Ising model on the A15 lattice, with J₁, J₂, J₃, J₅, J₆ and J₇

The infinite A15 lattice has sites (0,0,0), (2,2,2) of type A and (0,2,−1), (2,−1,0), (2,1,0), (0,2,1), (−1,0,2), (1,0,2) of type B, repeated with periods (4,0,0), (0,4,0) and (0,0,4), with metric R² = x² + y² + z². Each site has a spin σ = ±1, and H = Σ J σᵢσⱼ, counting each pair once, with couplings labelled by symmetry class.

class | R² | example | pairs per site
1 | 4 | (2,−1,0) to (2,1,0), B–B | 3/4
2 | 5 | (0,0,0) to (2,1,0), A–B | 3
3 | 6 | (2,1,0) to (0,2,1), B–B | 3
5 | 13 | (0,0,0) to (2,3,0), A–B | 3
6 | 14 | (−2,1,0) to (1,0,2), B–B | 6
7 | 16 | (−2,1,0) to (2,1,0), B–B, no site at its midpoint | 3/2

Bound the ground-state energy per site, E₀, for (J₁, J₂, J₃, J₅, J₆, J₇) = (20, −10, 22, −2, −16, 9), (−20, −3, −12, 3, 12, −12), (4, 1, 1, 2, 1, −2) and (20, 10, 5, −4, 1, 3).

With spatial averages C = ⟨σᵢσⱼ⟩, the energy per site is E = (3/4)J₁C₁ + 3J₂C₂ + 3J₃C₃ + 3J₅C₅ + 6J₆C₆ + (3/2)J₇C₇. An inequality that holds in every state of a small cluster can be averaged over all the cluster's symmetry images. That makes it a linear constraint on these moments in any configuration, periodic or not. Below, a, b, c, … are the values on a cluster's sites, in order, and brackets give the classes of their pairs. Each step adds a constraint that the last optimum violates, and minimizes E again. The steps were picked from a wider search, with the final certificate known.

For (20, −10, 22, −2, −16, 9), E = 15C₁ − 30C₂ + 66C₃ − 6C₅ − 96C₆ + (27/2)C₇. Term by term, E ≥ −453/2 at the moments (C₁, C₂, C₃, C₅, C₆, C₇) = (−1, 1, −1, 1, 1, −1).
On the triangle a (2,1,0), b (0,−2,1), c (3,0,2) [ac in class 3; ab, bc in 6], ⟨(a−b+c)²⟩ = 3 + 2C₃ − 4C₆ ≥ 1, as the sum is odd, so L₁ = 1 + C₃ − 2C₆ ≥ 0. It was −2 at the last optimum; now linear programming gives E ≥ −261/2 at (−1, 1, −1, 1, 0, −1).
On the triangle a (2,−1,0), b (0,0,0), c (2,1,0) [ac in 1; ab, bc in 2], (a−b+c)² ≥ 1 gives L₂ = 1 + C₁ − 2C₂ ≥ 0. It was −2; now E ≥ −201/2 at (−1, 0, −1, 1, 0, −1).
On (2,1,0), (0,2,1), (1,0,2) [all pairs in class 3], (a+b+c)² ≥ 1 gives L₃ = 1 + 3C₃ ≥ 0. It was −2; now E ≥ −177/2 at (−1, 0, −1/3, 1, 1/3, −1).
On (−2,1,0), (2,1,0), (0,2,3) [ac, bc in 6; ab in 7], (a+b−c)² ≥ 1 gives L₄ = 1 − 2C₆ + C₇ ≥ 0. It was −2/3; now E ≥ −159/2 at (−1, 0, −1/3, 1, 1/3, −1/3).
On (−2,1,0), (2,1,0), (0,4,0) [ac, bc in 5; ab in 7], (a+b−c)² ≥ 1 gives L₅ = 1 − 2C₅ + C₇ ≥ 0. It was −4/3; now E ≥ −151/2 at (−1, 0, −1/3, 1/3, 1/3, −1/3).
On (2,−1,0), (2,1,0), (−1,0,2) [ab in 1; ac, bc in 6], (a+b−c)² ≥ 1 gives L₆ = 1 + C₁ − 2C₆ ≥ 0. It was −2/3, but (−1/3, 1/3, −1/3, 1/3, 1/3, −1/3) still reaches −151/2.
On a (2,−1,0), b (0,0,0), c (2,1,0), d (1,0,2), e (3,0,2) [ac, de in 1; ab, bc, bd in 2; ad, ae, cd, ce in 3; be in 5], ⟨(a−b+c+d+e)²⟩ = 5 + 4C₁ − 6C₂ + 8C₃ − 2C₅ ≥ 1, so L₇ = 2 + 2C₁ − 3C₂ + 4C₃ − C₅ ≥ 0. It was −4/3; now E ≥ −143/2 at (1, 1, −1/3, −1/3, 1/3, −1/3).
On a (1,0,−2), b (0,0,0), c (2,1,0), d (2,3,0), e (1,0,2) [cd in 1; ab, bc, be in 2; ac, ce in 3; bd in 5; ad, de in 6; ae in 7], ⟨(a−b+c−d+e)²⟩ = 5 − 2C₁ − 6C₂ + 4C₃ + 2C₅ − 4C₆ + 2C₇ ≥ 1, so L₈ = 2 − C₁ − 3C₂ + 2C₃ + C₅ − 2C₆ + C₇ ≥ 0. It was −4; now E ≥ −66 at (0, 1/2, 0, 1/2, 1/2, 0).
The certificate is E + 66 = (693/20)L₁ + (87/40)L₂ + (477/40)L₄ + (3/20)L₅ + (57/8)L₇ + (57/40)L₈, in which no term is negative. From above, a search of periodic cells suggests σ = +1 only at (1,0,−2), (−2,−1,0), (2,5,0), (0,2,1), (3,0,2), (0,−2,3), with periods (4,4,4), (4,−4,4), (−4,4,4) (32-site cell). Per cell 12 of 24, 24 of 96, 48 of 96, 24 of 96, 48 of 192 and 24 of 48 pairs are antiparallel, which matches the optimum, so E₀ = −66.
Relative to the ordering energy (a uniformly random configuration’s energy minus this one’s), 66, the gap went 243%, 98%, 52%, 34%, 20%, 14%, 14%, 8.3%, 0, and dropping one constraint reopens it to 50% (L₁), 9.8% (L₄), 0.21% (L₅), 14% (L₇) or 8.3% (L₈). Dropping just L₂ costs nothing. The simpler choice of σ = +1 only at (1,0,−2), (0,0,0), (2,1,0), (2,3,0), (0,−2,1), (3,0,2), (0,2,3), with periods (4,0,0), (0,4,4), (0,4,−4) (16-site cell) has moments (−1/3, 0, −1/3, 0, 1/3, −1/3), so the certificate's nonzero terms are L₂ = 2/3, L₅ = 2/3 and L₈ = 2/3, and it lies (87/40)·(2/3) + (3/20)·(2/3) + (57/40)·(2/3) = 5/2 above the lower bound.

For (−20, −3, −12, 3, 12, −12), E = −15C₁ − 9C₂ − 36C₃ + 9C₅ + 72C₆ − 18C₇. With L₁ to L₈, E ≥ −159 at (1, 1, 1, −1, −1, 1).
On (0,2,−1), (−2,−1,0), (1,0,2) [all pairs in class 6], (a+b+c)² ≥ 1 gives L₉ = 1 + 3C₆ ≥ 0. It was −2; now E ≥ −111 at (1, 1, 1, −1, −1/3, 1).
On (−2,1,0), (2,1,0), (1,0,2) [bc in 3; ac in 6; ab in 7], (a−b+c)² ≥ 1 gives L₁₀ = 1 − C₃ + C₆ − C₇ ≥ 0. It was −4/3; now E ≥ −85 at (1, 7/9, 1, −1, −1/3, −1/3).
On (2,−1,0), (2,1,0), (0,2,1) [ab in 1; bc in 3; ac in 6], (a−b+c)² ≥ 1 gives L₁₁ = 1 − C₁ − C₃ + C₆ ≥ 0. It was −4/3; now E ≥ −435/7 at (3/7, 5/7, 5/21, −1, −1/3, 3/7).
On (0,0,0), (2,1,0), (2,3,0) [bc in 1; ab in 2; ac in 5], (a−b+c)² ≥ 1 gives L₁₂ = 1 − C₁ − C₂ + C₅ ≥ 0. It was −8/7; now E ≥ −61 at (−1/3, 1/3, 1, −1, −1/3, −1/3).
On (−2,1,0), (0,2,1), (1,0,2) [ab, bc in 3; ac in 6], (a−b+c)² ≥ 1 gives L₁₃ = 1 − 2C₃ + C₆ ≥ 0. It was −4/3; now E ≥ −53 at (1/3, 2/3, 1/3, 0, −1/3, 1/3).
On (0,0,0), (−2,1,0), (1,0,2) [ab, ac in 2; bc in 6], (b+c−a)² ≥ 1 gives L₁₄ = 1 − 2C₂ + C₆ ≥ 0. It was −2/3, but (1/3, 1/3, 1/3, −1/3, −1/3, 1/3) still reaches −53.
On a (0,0,0), b (2,1,0), c (2,3,0), d (3,0,2), e (0,2,3) [bc in 1; ab in 2; bd in 3; ac, ad, ae in 5; be, cd, ce, de in 6], ⟨(a−b+c+d+e)²⟩ = 5 − 2C₁ − 2C₂ − 2C₃ + 6C₅ + 4C₆ ≥ 1, so L₁₅ = 2 − C₁ − C₂ − C₃ + 3C₅ + 2C₆ ≥ 0. It was −2/3; now E ≥ −51 at (1/3, 1/3, 1/3, −1/9, −1/3, 1/3).
On a (0,2,−1), b (2,−1,0), c (0,0,0), d (2,1,0), e (0,2,1), f (1,0,2), g (3,0,2), add these lines, whose means follow the arrows:
  −(bd + fg) → −2C₁
  −(ac + bc + cf) → −3C₂
  −(ad + de + dg + ef) → −4C₃
  cg → C₅
  ab + af + be + eg → 4C₆
Over 2⁷ states the least sum is −4, so L₁₆ = 4 − 2C₁ − 3C₂ − 4C₃ + C₅ + 4C₆ ≥ 0. It was −4/9; now E ≥ −151/3 at (5/9, 1/3, 1/9, −1/9, −1/3, 5/9).
The certificate is E + 151/3 = (65/6)L₉ + 18L₁₀ + (19/2)L₁₁ + L₁₄ + (5/2)L₁₅ + (3/2)L₁₆. Take σ = +1 only where z ≡ 0, 1, 5 mod 6 (24-site cell). Per cell 4 of 18, 24 of 72, 32 of 72, 40 of 72, 96 of 144 and 8 of 36 pairs are antiparallel, which matches the optimum, so E₀ = −151/3.
Relative to the ordering energy, 151/3, the gap went 216%, 121%, 69%, 23%, 21%, 5.3%, 5.3%, 1.3%, 0, and dropping one constraint reopens it to 43% (L₉), 23% (L₁₀), 10% (L₁₁), 5.3% (L₁₅) or 1.3% (L₁₆). Dropping just L₁₄ costs nothing. For general couplings the multipliers are (5J₁ + 12J₂ + 4J₃ − 4J₅ + 48J₆ + 10J₇)/24 on L₉, −3J₇/2 on L₁₀, (20J₃ − 11J₁ − 8J₅ − 10J₇)/8 on L₁₁, (4J₃ − J₁ − 3J₂ − J₅ − 2J₇)/2 on L₁₄, (4J₃ + 8J₅ − J₁ − 2J₇)/8 on L₁₅ and (3J₁ − 12J₃ + 6J₇)/8 on L₁₆. Varying J₂ alone, the proof holds for −74/3 ≤ J₂ ≤ −7/3.

For (4, 1, 1, 2, 1, −2), E = 3C₁ + 3C₂ + 3C₃ + 6C₅ + 6C₆ − 3C₇. With L₁ to L₁₆, E ≥ −18 at (−1, −1, −1/3, −1, −1/3, 1).
On the sites of L₁₂, (a+b+c)² ≥ 1 gives L₁₇ = 1 + C₁ + C₂ + C₅ ≥ 0. It was −2; now E ≥ −11 at (−7/15, 2/15, −1/3, −2/3, −1/3, 1).
On (0,0,0), (2,3,0), (3,0,2) [ab, ac in 5; bc in 6], (a+b+c)² ≥ 1 gives L₁₈ = 1 + 2C₅ + C₆ ≥ 0. It was −2/3; now E ≥ −10 at (−3/5, −1/15, −1/3, −1/3, −1/3, 1).
On (2,−1,0), (2,1,0), (1,0,2) [ab in 1; ac, bc in 3], (a+b+c)² ≥ 1 gives L₁₉ = 1 + C₁ + 2C₃ ≥ 0. It was −4/15, but (−1/3, −1/3, −1/3, −1/3, −1/3, 1) still reaches −10.
On a (0,0,0), b (2,1,0), c (2,3,0), d (1,0,2), e (3,0,2) [bc, de in 1; ab, ad in 2; bd, be in 3; ac, ae in 5; cd, ce in 6], ⟨(a+b+c+d+e)²⟩ = 5 + 4C₁ + 4C₂ + 4C₃ + 4C₅ + 4C₆ ≥ 1, so L₂₀ = 1 + C₁ + C₂ + C₃ + C₅ + C₆ ≥ 0. It was −2/3; now E ≥ −8 at (−1/5, 1/5, −1/3, −1/3, −1/3, 1).
On a (0,2,−1), b (2,−1,0), c (0,0,0), d (2,1,0), e (2,3,0), f (0,2,1), g (−1,0,2), k (1,0,2), l (3,0,2), m (2,2,2), o (0,2,3), add:
  6(af + bd + de + fo + gk + kl) → 36C₁
  8(cd + cf + ck + dm + fm + km) − (ac + bc + cg + em + lm + mo) → 42C₂
  6(ad + bk + df + dk + dl + ef + fg + fk + ko) → 54C₃
  17(am + bm + ce + cl + co + gm) → 102C₅
  12(ab + ag + bg + el + eo + lo) + 6(ak + bf + dg + do + ek + fl) → 108C₆
Over 2¹¹ states the least sum is −66, so L₂₁ = 11 + 6C₁ + 7C₂ + 9C₃ + 17C₅ + 18C₆ ≥ 0. It was −52/15; now E ≥ −237/32 at (−11/16, 5/32, 0, −15/32, 0, 1).
On a (1,0,−2), b (3,0,−2), c (2,2,−2), d (0,2,−1), e (4,2,−1), f (2,−1,0), g (0,0,0), k (4,0,0), l (2,3,0), m (0,2,1), o (4,2,1), p (1,0,2), r (3,0,2), s (2,2,2), add:
  4(ab + dm + eo + pr) → 16C₁
  ag + bk + cd + ce + gp + kr + ms + os − 4(ac + bc + dg + ek + gm + ko + ps + rs) → −24C₂
  −2(af + bf + dl + el + fp + fr + lm + lo) → −16C₃
  4(cf + fs + gl + kl) + 3(ak + bg + cm + co + ds + es + gr + kp) → 40C₅
  2(al + bl + df + ef + fm + fo + lp + lr) − 4(ae + am + bd + bo + dp + er + mr + op) → −16C₆
  −4(ap + br + de + mo) → −16C₇
Over 2¹⁴ states the least sum is −48, so L₂₂ = 6 + 2C₁ − 3C₂ − 2C₃ + 5C₅ − 2C₆ − 2C₇ ≥ 0. It was −3/16; now E ≥ −429/58 at (−19/29, 7/58, 0, −27/58, 0, 1).
The certificate is E + 429/58 = (39/116)L₁₀ + (27/116)L₁₇ + (129/116)L₂₀ + (15/58)L₂₁ + (3/58)L₂₂ + (297/116)(1 − C₇). Take σ = −1 only where x − z ≡ 0, 1 mod 4 (8-site cell). Per cell 4 of 6, 16 of 24, 12 of 24, 16 of 24, 24 of 48 and 0 of 12 pairs are antiparallel, and the moments are (−1/3, −1/3, 0, −1/3, 0, 1), so −429/58 ≤ E₀ ≤ −7. The gap, (15/58)·1 + (3/58)·(8/3) = 23/58, comes from L₂₁ = 1 and L₂₂ = 8/3. The search did not close it.
Relative to the ordering energy, 7, the gap went 157%, 57%, 43%, 43%, 14%, 5.8%, 5.7%, and dropping one constraint widens it to 8.0% (L₁₀), 6.0% (L₁₇), 8.5% (L₂₀), 14% (L₂₁) or 5.8% (L₂₂).

For (20, 10, 5, −4, 1, 3), E = 15C₁ + 30C₂ + 15C₃ − 12C₅ + 6C₆ + (9/2)C₇. With L₁ to L₂₂, E ≥ −105/2 at (−1, −1, 0, 1, 0, 1).
On the sites of L₂, (a+b+c)² ≥ 1 gives L₂₃ = 1 + C₁ + 2C₂ ≥ 0. It was −2; now E ≥ −59/2 at (−1/3, −1/3, −1/3, 1, −1/3, 1).
On the sites of L₁₈, (b+c−a)² ≥ 1 gives L₂₄ = 1 − 2C₅ + C₆ ≥ 0. It was −4/3; now E ≥ −55/2 at (−1/3, −1/3, −1/3, 1/3, −1/3, −1/3).
On a (−1,0,−2), b (1,0,−2), c (0,−2,−1), d (0,2,−1), e (−2,−1,0), f (2,−1,0), g (0,0,0), k (−2,1,0), l (2,1,0), m (0,−2,1), o (0,2,1), p (−1,0,2), r (1,0,2), add:
  3(ab + cm + do + ek + fl + pr) → 18C₁
  5(ag + bg + cg + dg + eg + fg + gk + gl + gm + go + gp + gr) → 60C₂
  2(ac + ad + ae + ak + bc + bd + bf + bl + ce + cf + dk + dl + em + ep + fm + fr + ko + kp + lo + lr + mp + mr + op + or) → 48C₃
  af + al + am + ao + be + bk + bm + bo + ck + cl + cp + cr + de + df + dp + dr + eo + er + fo + fp + km + kr + lm + lp → 24C₆
Over 2¹³ states the least sum is −26, so L₂₅ = 13 + 9C₁ + 30C₂ + 24C₃ + 12C₆ ≥ 0. It was −12; now E ≥ −295/13 at (−25/39, −7/39, −1/6, 23/39, 7/39, 7/39).
On a (−1,0,−2), b (1,0,−2), c (3,0,−2), d (0,−2,−1), e (0,2,−1), f (2,−3,0), g (2,−1,0), k (0,0,0), l (4,0,0), m (2,1,0), o (2,3,0), p (0,−2,1), r (0,2,1), s (−1,0,2), t (1,0,2), u (3,0,2), add:
  4(ab + dp + er + st) + 3(fg + mo) + 2gm + bc + tu → 26C₁
  4(ak + dk + ek + kp + kr + ks) + 3(bk + kt) − (gk + km) → 28C₂
  2(ad + ae + df + eo + fp + or + ps + rs) + bd + be + bg + bm + cg + cm + dg + em + gp + gt + gu + mr + mt + mu + pt + rt → 32C₃
  −(fk + ko) − 2(bl + fl + lo + lt) − 3(ck + ku) → −16C₅
  ap + ar + bf + bo + bp + br + cf + co + ds + dt + es + et + ft + fu + ot + ou − (cd + ce + dm + eg + gr + mp + pu + ru) → 8C₆
  2bt − 2as → 0, in class 7
Over 2¹⁶ states the least sum is −34, so L₂₆ = 17 + 13C₁ + 14C₂ + 16C₃ − 8C₅ + 4C₆ ≥ 0. It was −20/39; now E ≥ −45/2 at (−25/33, −4/33, −1/11, 16/33, −1/33, −1/33).
The certificate is E + 45/2 = (9/2)L₅ + (27/4)L₂₃ + (3/8)L₂₅ + (3/8)L₂₆. Take σ = −1 only at (3,0,−6), (0,2,−5), (1,0,−2), (2,2,−2), (2,−1,0), (0,0,0), (2,3,0), (0,2,1), (0,6,1), (2,−6,2), (3,0,2), (0,−2,3), (0,0,4), (2,1,4), (1,0,6), (2,1,8), with periods (4,0,0), (0,4,4), (0,8,−8) (32-site cell). Per cell 20 of 24, 56 of 96, 56 of 96, 24 of 96, 80 of 192 and 24 of 48 pairs are antiparallel, and the moments are (−2/3, −1/6, −1/6, 1/2, 1/6, 0), so E₀ = −45/2.
Relative to the ordering energy, 45/2, the gap went 133%, 31%, 22%, 0.85%, 0, and dropping one constraint reopens it to 20% (L₅), 31% (L₂₃), 22% (L₂₅) or 0.85% (L₂₆). The simpler choice of σ = −1 only where 2x + y − z ≡ 0, 1, 7 mod 8 (16-site cell) has moments (−1/3, −1/3, 0, 1/3, 0, −1/3), so the certificate's nonzero term is L₂₆ = 16/3, and it lies (3/8)·(16/3) = 2 above the lower bound.

The searches whose results were kept took 1 s.